Casimir bounds for Cr₉Ni₇ as a polyhedron of 16 triangles and 4 pentagons

Sites 1, 6, 9…15 are Cr³⁺ (s = 3/2); sites 2, 3, 4, 5, 7, 8, 16 are Ni²⁺ (s = 1). H = Σ J Sᵢ·Sⱼ over 34 bonds (model values, cm⁻¹):
J = 20 on 10–16, 11–16, 12–16, 13–16, 14–16, 15–16
J = −8 on 2–3, 2–7, 3–4, 4–5, 5–8, 7–8
J = 6 on 1–13, 1–14, 9–10, 9–11, 10–11, 10–15, 11–12, 12–13, 13–14, 14–15
J = −4 on 1–2, 1–3, 2–6, 3–6, 4–6, 4–15, 5–6, 5–9, 6–7, 6–8, 7–12, 8–9
Bound E₀, the lowest of its 5.7×10⁸ energies, by splitting H into solvable pieces.

Bounds, including those in the coupled state's steps, are rounded outwards (lower ones down, upper ones up). Gaps, the slack and its shares come from the printed numbers.

If H is a sum of pieces, E₀ is at least the sum of their lowest eigenvalues. S(A) sums the spins on the sites A, so S(A)² = Σ s(s+1) + 2Σ Sᵢ·Sⱼ. Two such spins of sizes a and b, coupled to c (written a ⊗ b → c), have S(A)·S(B) = [c(c+1) − a(a+1) − b(b+1)]/2. Images are under the 4 symmetries generated by (2 3)(4 7)(5 8)(10 11)(12 15)(13 14) and (1 9)(2 5)(3 8)(4 7)(10 13)(11 14)(12 15).

Minimizing each bond, E₀ ≥ −12×4×1×(3/2) − 10×6×(3/2)×(3/2 + 1) − 6×8×1×1 − 6×20×1×(3/2 + 1) = −645. That would need S₁₆·S(10…15) = −6×2.5 = −15, below its minimum −10.

A star is a site with some of its neighbours. A linear program shares the couplings among stars:
  17 S₁₆·S(10…15) ≥ −17×1×(9 + 1) = −170
  3 S₁₀·S(9,11,15,16) ≥ −3×(3/2)×(11/2 + 1) = −29.25; likewise S₁₁·S(9,10,12,16), S₁₃·S(1,12,14,16) and S₁₄·S(1,13,15,16)
  3 S₁₂·S(11,13,16) ≥ −3×(3/2)×(4 + 1) = −22.5; likewise S₁₅·S(10,14,16)
  3 S₁·S(13,14) ≥ −3×(3/2)×(3 + 1) = −18; likewise S₉·S(10,11)
  −4 S₁·S₂ ≥ −4×(3/2)×1 = −6; likewise S₁·S₃, S₅·S₉ and S₈·S₉
  −8 S₂·S₃ ≥ −8×1×1 = −8; likewise S₅·S₈
  −4 S₂·S₆ ≥ −4×1×(3/2) = −6; likewise S₃·S₆, S₅·S₆ and S₆·S₈
  −8 S₂·S₇ ≥ −8×1×1 = −8; likewise S₃·S₄, S₄·S₅ and S₇·S₈
  −4 S₄·S₆ ≥ −4×1×(3/2) = −6; likewise S₆·S₇
  −4 S₄·S₁₅ ≥ −4×1×(3/2) = −6; likewise S₇·S₁₂
Pairs in several pieces get their full J: 2×3 = 6 on 1–13, 10–11, 10–15; 17 + 3 = 20 on 10–16, 12–16 (and pairs equivalent by symmetry). So E₀ ≥ −170 − 4×29.25 − 2×22.5 − 2×18 − 4×6 − 2×8 − 4×6 − 4×8 − 2×6 − 2×6 = −488. No weights do better: ⟨Sᵢ·Sⱼ⟩ = 1.5 on 1–2, 2–6, 4–6, 4–15; −3 on 1–13; 1 on 2–3, 2–7; −2.25 on 10–11; −2.875 on 10–15; −1.625 on 10–16; −1.75 on 12–16 (and images) obeys all such inequalities at this energy. But it makes S(1,13,14)² = 11.25 + 2×(−2×3 − 2.25) = −5.25, below its minimum 0.75.

Adding triangles:
  8 S₁₆·S(10…15) ≥ −8×1×(9 + 1) = −80
  6 S₁₆·S(10,11,13,14) ≥ −6×1×(6 + 1) = −42
  3 S(1,13,14)² ≥ 3×(1/2)×(3/2) = 2.25; likewise S(9,10,11)²
  3 S(10,15,16)² ≥ 0; likewise S(11,12,16)², S(12,13,16)² and S(14,15,16)²
  −4 S₁·S₂ ≥ −4×(3/2)×1 = −6; likewise S₁·S₃, S₅·S₉ and S₈·S₉
  −8 S₂·S₃ ≥ −8×1×1 = −8; likewise S₅·S₈
  −4 S₂·S₆ ≥ −4×1×(3/2) = −6; likewise S₃·S₆, S₅·S₆ and S₆·S₈
  −8 S₂·S₇ ≥ −8×1×1 = −8; likewise S₃·S₄, S₄·S₅ and S₇·S₈
  −4 S₄·S₆ ≥ −4×1×(3/2) = −6; likewise S₆·S₇
  −4 S₄·S₁₅ ≥ −4×1×(3/2) = −6; likewise S₇·S₁₂
Pairs in several pieces get their full J: 8 + 2×6 = 20 on 10–16, 12–16 (and pairs equivalent by symmetry). Subtract the squares' s(s+1) terms, 12×2 + 42×3.75 = 181.5. So E₀ ≥ −80 − 42 + 2×2.25 − 4×6 − 2×8 − 4×6 − 4×8 − 2×6 − 2×6 − 181.5 = −419. Bicliques such as S(1,6)·S(2,3) gain nothing.

Any state's mean energy bounds E₀ from above. A collinear state with 10, 11, 13, 14 down frustrates 10–11, 12–16, 13–14, 15–16 and gives −4×30 − 8×13.5 − 6×8 − 12×6 + 2×13.5 + 2×30 = −261. In a coupled state Sᵢ acts as gᵢS(A) (projection theorem), with g = 1 at first. Joining A to B adds the energy K times the product S(A)·S(B), where K = Σ J gᵢgⱼ over the bonds between them:
  Align S(1…9) to 21/2: g = 2/21 for s = 1 and 1/7 for s = 3/2, inner bonds −10×4×1.5 − 6×8×1 = −108.
  Align S(10,14) to 3: g = 1/2.
  Align S(11,13) to 3: g = 1/2.
  S(11,13) with S₁₂, 3 ⊗ 3/2 → 5/2: product (8.75 − 12 − 3.75)/2 = −3.5, K = 2×6×(1/2) = 6, energy −21; g scales by (12 − 3.5)/8.75 = 34/35 and 1/35.
  S(10,14) with S₁₅, 3 ⊗ 3/2 → 5/2: product (8.75 − 12 − 3.75)/2 = −3.5, K = 2×6×(1/2) = 6, energy −21; g scales by (12 − 3.5)/8.75 = 34/35 and 1/35.
  S(10,14,15) with S(11,12,13), 5/2 ⊗ 5/2 → 5: product (30 − 8.75 − 8.75)/2 = 6.25, K = 2×6×(17/35)×(17/35) = 3468/1225, energy 867/49; g scales by 1/2 and 1/2.
  S(10…15) with S₁₆, 5 ⊗ 1 → 4: product (20 − 30 − 2)/2 = −6, K = 4×20×(17/70) + 2×20×(1/70) = 20, energy −120; g scales by (30 − 6)/20 = 6/5 and −1/5.
  S(1…9) with S(10…16), 21/2 ⊗ 4 → 13/2: product (48.75 − 120.75 − 20)/2 = −46, K = 4×6×(1/7)×(51/175) − 2×4×(3/175)×(2/21) = 1208/1225, energy < −45.36.
So E₀ ≤ −108 − 2×21 + 867/49 − 120 − 45.36 < −297.66, with S = 13/2.

method | certified E₀ | relative gap to −314.30
34 bonds | ≥ −645.00 | 105%
+ 268 stars | ≥ −488.00 | 55%
+ 16 triangles | ≥ −419.00 | 33%
+ 16 bicliques | ≥ −419.00 | 33%
+ mixtures of S(A)², S(B)², S(A)·S(B) on pairs, ≤ 6 connected sites, stars or bicliques (0.9 s) | ≥ −336.25 | 7.0%
SDP, ⟨O†O⟩ ≥ 0 for O linear in the spins (40 moments, <0.1 s) | ≥ −505.57 | 61%
SDP, O quadratic (1976 moments, 6 s) | ≥ −320.37 | 1.9%
collinear | ≤ −261.00 | 17%
coupled | ≤ −297.66 | 5.3%
matrix-product state (80 multiplets kept, S = 17/2, 6 s) | ≤ −314.30 | 0

Uncertified ⟨Sᵢ·Sⱼ⟩, averaged over images, in the matrix-product state (coupled state in brackets): 1.34 (1.50) on 1–2, −2.59 (−1.92) on 1–13, 1.00 (1.00) on 2–3, 1.50 (1.50) on 2–6, 0.99 (1.00) on 2–7, 1.49 (1.50) on 4–6, 1.26 (−0.08) on 4–15, 1.65 (1.47) on 10–11, −1.69 (−1.75) on 10–15, −1.46 (−1.46) on 10–16, 0.02 (−0.09) on 12–16. The last split's slack, −314.3 + 419 = 104.7, divides among its pieces by how far their means in that state (from unrounded correlations) exceed their minima:
piece | mean | minimum | share with images
3 S(10,15,16)² | 9.7 | 0 | 37%
8 S₁₆·S(10…15) | −46.5 | −80 | 32%
3 S(1,13,14)² | 12.6 | 2.25 | 20%
6 S₁₆·S(10,11,13,14) | −35.1 | −42 | 7%
−4 S₁·S₂ | −5.35 | −6 | 2%
−4 S₄·S₁₅ | −5.03 | −6 | 2%
−8 S₂·S₇ | −7.91 | −8 | <0.5%
−4 S₂·S₆ | −5.98 | −6 | <0.5%
−4 S₄·S₆ | −5.97 | −6 | <0.5%
−8 S₂·S₃ | −7.995 | −8 | <0.5%